Heat-bath dynamics of an Ising chain with second-neighbour coupling

Each site of an infinite chain has a spin + or −. A configuration's weight has a factor 2 for each pair of equal neighbours, 3/2 for each equal pair at distance 2 and 2 for each + spin. At rate 1 each site is redrawn given all the others. Bound the generator's gap Δ in equilibrium.

All bounds are rounded outwards (lower ones down, upper ones up), and net rates are rounded down. The percentage width comes from the printed bounds, as does the percentage after “at least”, which is rounded down.

Minus the generator is H = Σhᵢ, with projectors hᵢ = 1 − (conditional average over site i). In each context, with a dot for that site, the odds of +:− are
18:1 in ++·++
8:1 in ++·+− −+·++
9:2 in ++·−+ +−·++
2:1 in ++·−− +−·+− −+·−+ −−·++
9:8 in +−·−+
1:2 in +−·−− −−·−+
32:9 in −+·+−
8:9 in −+·−− −−·+−
2:9 in −−·−−

Path coupling gives Δ ≥ κ if a one-site difference between two copies always heals faster, by κ, than it spreads. It spreads to a neighbour at the difference of that neighbour's two flip rates. The worst contexts, one for each net rate:
context | healing rate | spreading rates at offsets −2,−1,1,2 | net
++−−·−+−+ | 1 | 5/33, 1/3, 216/697, 10/51 | 0.00917
+−+−·−+−+ | 1 | 10/51, 216/697, 216/697, 10/51 | −25/2091
++−−·−−+− | 1 | 5/33, 1/3, 1/3, 10/51 | −8/561
+−+−·−−+− | 1 | 10/51, 216/697, 1/3, 10/51 | −74/2091
−+−−·−−+− | 1 | 10/51, 1/3, 1/3, 10/51 | −1/17
So it fails.

H² is H plus anticommutators, and only nearby ones can be negative. They obey {hᵢ,hⱼ} ≥ −c(hᵢ + hⱼ), with c the largest canonical correlation below 1 between the two sites, given the rest. The leading cases at each distance, one for each nonzero value:
context | joint weights | c²
++··−+ | [[72,16], [9,8]] | 432²/(88·17·81·24) = 12/187
++··−− | [[8,4], [1,2]] | 12²/(12·3·9·6) = 2/27
+−··+− | [[288,81], [64,72]] | 15552²/(369·136·352·153) = 0.0895
+−··−+ | [[2,1], [1,2]] | 3²/(3·3·3·3) = 1/9
+−··−− | [[8,9], [4,18]] | 108²/(17·22·12·27) = 18/187
−+··−− | [[32,16], [9,18]] | 432²/(48·27·41·34) = 72/697
−−··−− | [[16,18], [18,81]] | 972²/(34·99·34·99) = 0.0834
++·+·−− | [[144,72], [8,9]] | 720²/(216·17·152·81) = 100/8721
++·−·++ | [[9,2], [2,1]] | 5²/(11·3·11·3) = 25/1089
++·−·+− | [[36,18], [8,9]] | 180²/(54·17·44·27) = 50/1683
+−·+·+− | [[144,18], [32,9]] | 720²/(162·41·176·27) = 200/12177
+−·−·+− | [[18,9], [16,18]] | 180²/(27·34·34·27) = 100/2601
−+·+·+− | [[256,32], [32,9]] | 1280²/(288·41·288·41) = 1600/136161
−+·+·−− | [[64,32], [8,9]] | 320²/(96·17·72·41) = 400/18819
So c ≤ 1/3 and 10/51 at distances 1 and 2: H² ≥ (1 − 2Σc)H has coefficient −1/17 and fails.

The transfer matrix on ++, +−, −+, −− is [[12,2,0,0], [0,0,6,4], [8,3,0,0], [0,0,4,6]]/2. From 2x⁴ − 18x³ + 27x² + 45x − 50 = 0 its top eigenvalue is 6.467, with left vector (1, 0.1817, 0.1167, 0.1048) and right (1, 0.4669, 0.7268, 0.4193). Unrounded, these give P(+++) = 0.7645, P(++−) = 0.0595, P(+−+) = 0.0505, P(+−−) = 0.0194, P(−++) = 0.0595, P(−+−) = 0.0104, P(−−+) = 0.0194, P(−−−) = 0.0168.

Upper bounds. A test function Σₓe^(ikx)uₓ gives Δ ≤ f/S, its Dirichlet form over its variance, per site. Below, [w] is 1 where the string w occurs and 0 elsewhere. For u = spin at k = 0, f sums probability × rate × |change|² over one direction of each move that contributes: ++(−→+)++ 0.0366 × 18/19 × 4; ++(−→+)+− 0.00640 × 8/9 × 4; ++(−→+)−+ 0.00886 × 9/11 × 4; ++(−→+)−− 0.00767 × 2/3 × 4; −+(−→+)++ 0.00640 × 8/9 × 4; −+(−→+)+− 0.00112 × 32/41 × 4; −+(−→+)−+ 0.00155 × 2/3 × 4; −+(−→+)−− 0.00134 × 8/17 × 4; +−(−→+)++ 0.00886 × 9/11 × 4; +−(−→+)+− 0.00155 × 2/3 × 4; +−(−→+)−+ 0.00483 × 9/17 × 4; +−(−→+)−− 0.00418 × 1/3 × 4; −−(−→+)++ 0.00767 × 2/3 × 4; −−(−→+)+− 0.00134 × 8/17 × 4; −−(−→+)−+ 0.00418 × 1/3 × 4; −−(−→+)−− 0.00362 × 2/11 × 4. S is the Fourier sum of the covariances at all distances, and both come from unrounded values. The best few distinct bounds from each length of string, with k the best multiple of π/2 or π/3 for each u:
u | mean | covariance at distance 0, 1, … | k | S | f | Δ ≤
spin | 0.788 | 0.379, 0.0998, 0.0638 | 0 | 0.810 | 0.324 | 0.400
[++] | 0.824 | 0.145, 0.0855, 0.0304 | 0 | 0.4352 | 0.2156 | 0.496
[−−] | 0.0362 | 0.0349, 0.0155, 0.00648 | 0 | 0.09055 | 0.05204 | 0.575
[+++] | 0.764 | 0.180, 0.125, 0.0736 | 0 | 0.680 | 0.383 | 0.564
[−−−] | 0.0168 | 0.0165, 0.00751, 0.00333 | 0 | 0.0435 | 0.0311 | 0.715
[++++] | 0.709 | 0.206, 0.155, 0.107, 0.0634 | 0 | 0.9461 | 0.5855 | 0.619
Optimizing u on 3, 4, 5, 7, 9 sites (4, 8, 16, 64, 256 parameters, 0.4 s) gives Δ ≤ 0.384, 0.379, 0.377, 0.376, 0.376 at k = 0.

Lower bounds. Let εₘ be the least nonzero level of m consecutive terms with the worst fixed boundary. Terms more than 2 apart commute, so their products are ≥ 0, and ‖h‖ ≤ 1. Squaring the block and adding its translates, as Knabe did, then gives Δ ≥ (mεₘ − 2²)/(m − 2), which no length below makes positive. A semidefinite program also finds a γ for which H² − γH splits into positive m-term pieces and positive distant products, so Δ ≥ γ.
m | largest matrix | εₘ ≥ | that boundary | unknowns in the program | γ | seconds
3 | 8 | 0.4715 | +−…−− | 96 | 0.210 | 0.05
4 | 16 | 0.3709 | −−…−− | 448 | 0.277 | 0.1
5 | 32 | 0.3264 | −−…−− | 1920 | 0.324 | 2
6 | 64 | 0.3099 | −−…−− | 7936 | 0.355 | 67
7 | 128 | 0.3066 | −−…−− | – | not run | 0.09
8 | 256 | 0.3094 | −−…−− | – | not run | 0.4

So 0.355 ≤ Δ ≤ 0.376, a width of 5.6% of the upper bound. The level ε₈ ≤ 0.3095, with 5, 10, 16, 19, 19, 16, 10, 5% of its energy on successive terms, lies at least 12% below Δ: the ends put it inside the bulk gap.